How much charge puts ON¹⁴⁺'s 1sσ level at −78.125?

An electron in ℝ³ has H = −½Δ − λ(8/r_A + 7/r_B) in atomic units, with A and B fixed 0.08 apart. 1sσ is the lowest level with axial angular momentum 0. We enclose the coupling λ at which its energy is −78.125.

Bounds are rounded outwards (lower ones down, upper ones up), and the denominator ⟨P·WP⟩ is rounded down. Gaps come from the printed bounds.

Put ξ = (r_A+r_B)/0.08, η = (r_B−r_A)/0.08 and ψ = e^(−0.5ξ)P(ξ,η). Times 2r_Ar_B, the equation becomes LP = λWP, with W = 1.2ξ + 0.08η ≥ 1.12 and
LP = −(ξ²−1)(P_ξξ − P_ξ) − 2ξ(P_ξ − 0.5P) − (1−η²)(P_ηη − 0.25P) + 2ηP_η.
L is symmetric for the weight e^(−ξ), under which ξ and η are independent, with ⟨ξ⟩ = 2, ⟨ξ²⟩ = 5, ⟨ξ³⟩ = 16, ⟨ξ⁴⟩ = 65, ⟨η²⟩ = 1/3, ⟨η⁴⟩ = 1/5, ⟨η⁶⟩ = 1/7 and ⟨η⁸⟩ = 1/9.

λ is the lowest eigenvalue of this problem, and Temple's bound needs a floor ρ under the second. The values of 1/λ are the eigenvalues of the attraction relative to −½Δ + 78.125. For one charge Z they are (2/25)Z times 1 (once), 1/2, 1/3, …, from hydrogen's levels at m = 0. By Weyl's inequality, the sum's second is at most A's second plus B's first. So 1/λ₂ ≤ (16/25)(1/2) + (14/25)(1), and ρ = 25/22 will do. Adding the two top ones already gives λ ≥ 5/6.

L acts as
L(1) = 0.25 + ξ − 0.25η²,
L(η²) = −2 + 6.25η² + ξη² − 0.25η⁴,
L(ξ) = −1 − 1.75ξ + 2ξ² − 0.25ξη²,
L(η) = 2.25η + ξη − 0.25η³,
so P = 44 + ξ + 2η + 2η² has LP = 6 + 42.25ξ + 4.5η + 2ξ² + 2ξη + 1.5η² + 1.75ξη² − 0.5η³ − 0.5η⁴ and WP = 52.8ξ + 3.52η + 1.2ξ² + 2.48ξη + 0.16η² + 2.4ξη² + 0.16η³.
Then ⟨P·LP⟩/⟨P·WP⟩ ≈ 4824.224/5352.554, the mean, is between 0.90129 and 0.9013, so λ ≤ 0.9013. The residual f = LP − 0.9WP is
6 − 5.27ξ + 1.332η + 0.92ξ² − 0.232ξη + 1.356η² − 0.41ξη² − 0.644η³ − 0.5η⁴.
Averaged over η, f² is about 40.733 − 68.900ξ + 40.953ξ² − 9.9483ξ³ + 0.84640ξ⁴, and its exact coefficients give ⟨f²⟩ ≤ 3.54. The variance is at most ⟨f²/W⟩/⟨P·WP⟩, and W ≥ 1.12 puts that under 3.54/(1.12×5352.554) ≤ 0.000591. Temple's bound, mean − variance/(ρ − mean), is λ ≥ 0.90129 − 0.000591/(25/22 − 0.9013) ≥ 0.8987.

Goerisch's device recovers what W ≥ 1.12 wastes: for any polynomial w, ⟨f²/W⟩ ≤ 2⟨fw⟩ − ⟨Ww²⟩ + ⟨(f−Ww)²⟩/1.12. From 3.17 at w = 0, the best w of degrees (0,1) in ξ and η gives 3.14 (λ ≥ 0.89879), (1,2) gives 1.74 (λ ≥ 0.89990), (1,4) gives 1.73 (λ ≥ 0.89991), (2,6) gives 1.19 (λ ≥ 0.90034) and (4,8) gives 0.955 (λ ≥ 0.90053).

At w = 0, dropping any term but the 44 from 44 + ξ + 2η + 2η² leaves [0.890, 0.902] without 2η², [0.891, 0.903] without ξ and [0.8964, 0.9017] without 2η.

Lehmann's method maximizes Temple's bound over all P of given degrees in ξ and η, still with ρ = 25/22. The small w has the same degrees as P, and the large w, which the gap refers to, one more in ξ and two more in η. Each row raises whichever degree turns out to help more.
degrees | λ ≥ (small w) | λ ≥ (large w) | λ ≤ | gap/λ | time
(0,0) | 0.883 | 0.891 | 0.903 | 1.3% | 1 ms
(1,0) | 0.8895 | 0.8949 | 0.9021 | 0.80% | 2 ms
(1,1) | 0.8916 | 0.8959 | 0.9017 | 0.64% | 4 ms
(1,2) | 0.89999 | 0.90040 | 0.90129 | 0.099% | 7 ms
(2,2) | 0.90090 | 0.90100 | 0.90123 | 0.026% | 10 ms
(3,2) | 0.901119 | 0.901149 | 0.901220 | 0.0079% | 30 ms
(4,2) | 0.901180 | 0.901192 | 0.901219 | 0.0030% | 40 ms
(5,2) | 0.901199 | 0.901205 | 0.901218 | 0.0014% | 50 ms

By scaling, charges 8 and 7 at the distance 0.08λ have the energy (−78.125)/λ². By the virial theorem, distance times energy falls as they part, so ON¹⁴⁺ at 0.08 has 1sσ below (−78.125)/0.901218 ≤ −86.68.